Free fermions in disguise: an open chain of eight spins with multi-spin terms

Each site has a spin ½ with Pauli matrices X, Y, Z, and a string is a product of these. Enclose the lowest eigenvalue E₀ of
  (a) H = −X₁ − 2Z₁X₂ − 2Z₁Z₂X₃ − 2Z₂Z₃X₄ − 2Z₃Z₄X₅ − 2Z₄Z₅X₆ − Z₆X₇ − Z₆Z₇X₈
  (b) H = −X₁ − Z₁X₂ − Z₁Z₂X₃ − Z₂Z₃X₄ − 2Z₃Z₄X₅ − Z₄Z₅X₆ − 2Z₆X₇ − 2Z₆Z₇X₈
  (c) H = −2X₁ − Z₁X₂ − Z₁Z₂X₃ − 2Z₂Z₃X₄ − 2Z₃Z₄X₅ − 2Z₄Z₅X₆ − Z₆X₇ − 2Z₆Z₇X₈
  (d) H = −X₁ − Z₁X₂ − Z₁Z₂X₃ − Z₂Z₃X₄ − Z₃Z₄X₅ − Z₄Z₅X₆ − Z₆X₇ − Z₆Z₇X₈

Bounds, including intermediate ones, are rounded outwards (lower ones down, upper ones up). Percentages come from the rounded numbers as printed.

(a) A sum Σ aP of mutually anticommuting strings squares to Σ a², so it is at least −√(Σ a²). Splitting the terms into such groups,
  −X₁ − 2Z₁X₂ − 2Z₁Z₂X₃ ≥ −√(1 + 4 + 4) = −3
  −2Z₂Z₃X₄ − 2Z₃Z₄X₅ − 2Z₄Z₅X₆ ≥ −√(4 + 4 + 4) = −2√3
  −Z₆X₇ − Z₆Z₇X₈ ≥ −√(1 + 1) = −√2
and E₀ ≥ −3 − √2 − 2√3 ≥ −7.8784.

Among earlier terms, the j-th anticommutes with just those from number k on, where k = 1, 1, 2, 3, 4, 6, 6 for j = 2 to 8. As k never falls, the anticommutation graph is a unit interval graph, with no claw and no chordless cycle beyond triangles. By the theorem of Fendley and of Elman, Chapman and Flammia, the levels are then all the sums Σ ±ε, where the 1/ε² are the roots of Q(u), the sum over commuting subsets of terms of Π(−u·coefficient²). Let Qⱼ be Q for the first j terms. A subset either omits the j-th term or omits its neighbours. From Q₀ = 1,
  Q₁ = Q₀ − uQ₀ = 1 − u
  Q₂ = Q₁ − 4uQ₀ = 1 − 5u
  Q₃ = Q₂ − 4uQ₀ = 1 − 9u
  Q₄ = Q₃ − 4uQ₁ = 1 − 13u + 4u²
  Q₅ = Q₄ − 4uQ₂ = 1 − 17u + 24u²
  Q₆ = Q₅ − 4uQ₃ = 1 − 21u + 60u²
  Q₇ = Q₆ − uQ₅ = 1 − 22u + 77u² − 24u³
  Q₈ = Q₇ − uQ₅ = 1 − 23u + 94u² − 48u³
So x = ε² is a root of x³ − 23x² + 94x − 48:
  0.77 < ε < 0.78, where it goes from about −0.14 to 0.90
  2.12 < ε < 2.13, where it goes from about 0.67 to −1.6
  4.23 < ε < 4.24, where it goes from about −1.1 to 19

Hence E₀ ≥ −0.78 − 2.13 − 4.24 = −7.15 and E₀ ≤ −7.120, with a gap of at least 1.54 to the next distinct level. Numerically (uncertified) E₀ ≈ −7.1250, so the first bound was 11% too low.

(b) Grouping the terms,
  −X₁ − Z₁X₂ ≥ −√(1 + 1) = −√2
  −Z₁Z₂X₃ − Z₂Z₃X₄ − 2Z₃Z₄X₅ ≥ −√(1 + 1 + 4) = −√6
  −Z₄Z₅X₆ − 2Z₆X₇ − 2Z₆Z₇X₈ ≥ −√(1 + 4 + 4) = −3
and E₀ ≥ −3 − √2 − √6 ≥ −6.8638.

From Q₀ = 1,
  Q₁ = Q₀ − uQ₀ = 1 − u
  Q₂ = Q₁ − uQ₀ = 1 − 2u
  Q₃ = Q₂ − uQ₀ = 1 − 3u
  Q₄ = Q₃ − uQ₁ = 1 − 4u + u²
  Q₅ = Q₄ − 4uQ₂ = 1 − 8u + 9u²
  Q₆ = Q₅ − uQ₃ = 1 − 9u + 12u²
  Q₇ = Q₆ − 4uQ₅ = 1 − 13u + 44u² − 36u³
  Q₈ = Q₇ − 4uQ₅ = 1 − 17u + 76u² − 72u³
So x = ε² is a root of x³ − 17x² + 76x − 72:
  1.13 < ε < 1.14, where it goes from about −0.59 to 0.25
  2.32 < ε < 2.33, where it goes from about 0.50 to −0.44
  3.2 < ε < 3.21, where it goes from about −2.6 to 0.18

Hence E₀ ≥ −1.14 − 2.33 − 3.21 = −6.68 and E₀ ≤ −6.650, with a gap of at least 2.26 to the next distinct level. Numerically E₀ ≈ −6.6717, so the first bound was 2.9% too low.

(c) Grouping the terms,
  −2X₁ − Z₁X₂ − Z₁Z₂X₃ ≥ −√(4 + 1 + 1) = −√6
  −2Z₂Z₃X₄ − 2Z₃Z₄X₅ − 2Z₄Z₅X₆ ≥ −√(4 + 4 + 4) = −2√3
  −Z₆X₇ − 2Z₆Z₇X₈ ≥ −√(1 + 4) = −√5
and E₀ ≥ −2√3 − √5 − √6 ≥ −8.1497.

From Q₀ = 1,
  Q₁ = Q₀ − 4uQ₀ = 1 − 4u
  Q₂ = Q₁ − uQ₀ = 1 − 5u
  Q₃ = Q₂ − uQ₀ = 1 − 6u
  Q₄ = Q₃ − 4uQ₁ = 1 − 10u + 16u²
  Q₅ = Q₄ − 4uQ₂ = 1 − 14u + 36u²
  Q₆ = Q₅ − 4uQ₃ = 1 − 18u + 60u²
  Q₇ = Q₆ − uQ₅ = 1 − 19u + 74u² − 36u³
  Q₈ = Q₇ − 4uQ₅ = 1 − 23u + 130u² − 180u³
So x = ε² is a root of x³ − 23x² + 130x − 180:
  1.44 < ε < 1.45, where it goes from about −0.41 to 0.95
  2.38 < ε < 2.39, where it goes from about 0.15 to −1.5
  3.9 < ε < 3.91, where it goes from about −4.9 to 5.0

Hence E₀ ≥ −1.45 − 2.39 − 3.91 = −7.75 and E₀ ≤ −7.720, with a gap of at least 2.88 to the next distinct level. Numerically E₀ ≈ −7.7289, so the first bound was 5.4% too low.

(d) Grouping the terms,
  −X₁ − Z₁X₂ ≥ −√(1 + 1) = −√2
  −Z₁Z₂X₃ − Z₂Z₃X₄ − Z₃Z₄X₅ ≥ −√(1 + 1 + 1) = −√3
  −Z₄Z₅X₆ − Z₆X₇ − Z₆Z₇X₈ ≥ −√(1 + 1 + 1) = −√3
and E₀ ≥ −√2 − 2√3 ≥ −4.8784.

From Q₀ = 1,
  Q₁ = Q₀ − uQ₀ = 1 − u
  Q₂ = Q₁ − uQ₀ = 1 − 2u
  Q₃ = Q₂ − uQ₀ = 1 − 3u
  Q₄ = Q₃ − uQ₁ = 1 − 4u + u²
  Q₅ = Q₄ − uQ₂ = 1 − 5u + 3u²
  Q₆ = Q₅ − uQ₃ = 1 − 6u + 6u²
  Q₇ = Q₆ − uQ₅ = 1 − 7u + 11u² − 3u³
  Q₈ = Q₇ − uQ₅ = 1 − 8u + 16u² − 6u³
So x = ε² is a root of x³ − 8x² + 16x − 6:
  0.69 < ε < 0.7, where it goes from about −0.088 to 0.037
  1.55 < ε < 1.56, where it goes from about 0.13 to −0.029
  2.25 < ε < 2.26, where it goes from about −0.28 to 0.27

Hence E₀ ≥ −0.7 − 1.56 − 2.26 = −4.52 and E₀ ≤ −4.490, with a gap of at least 1.38 to the next distinct level. Numerically E₀ ≈ −4.5105, so the first bound was 8.2% too low.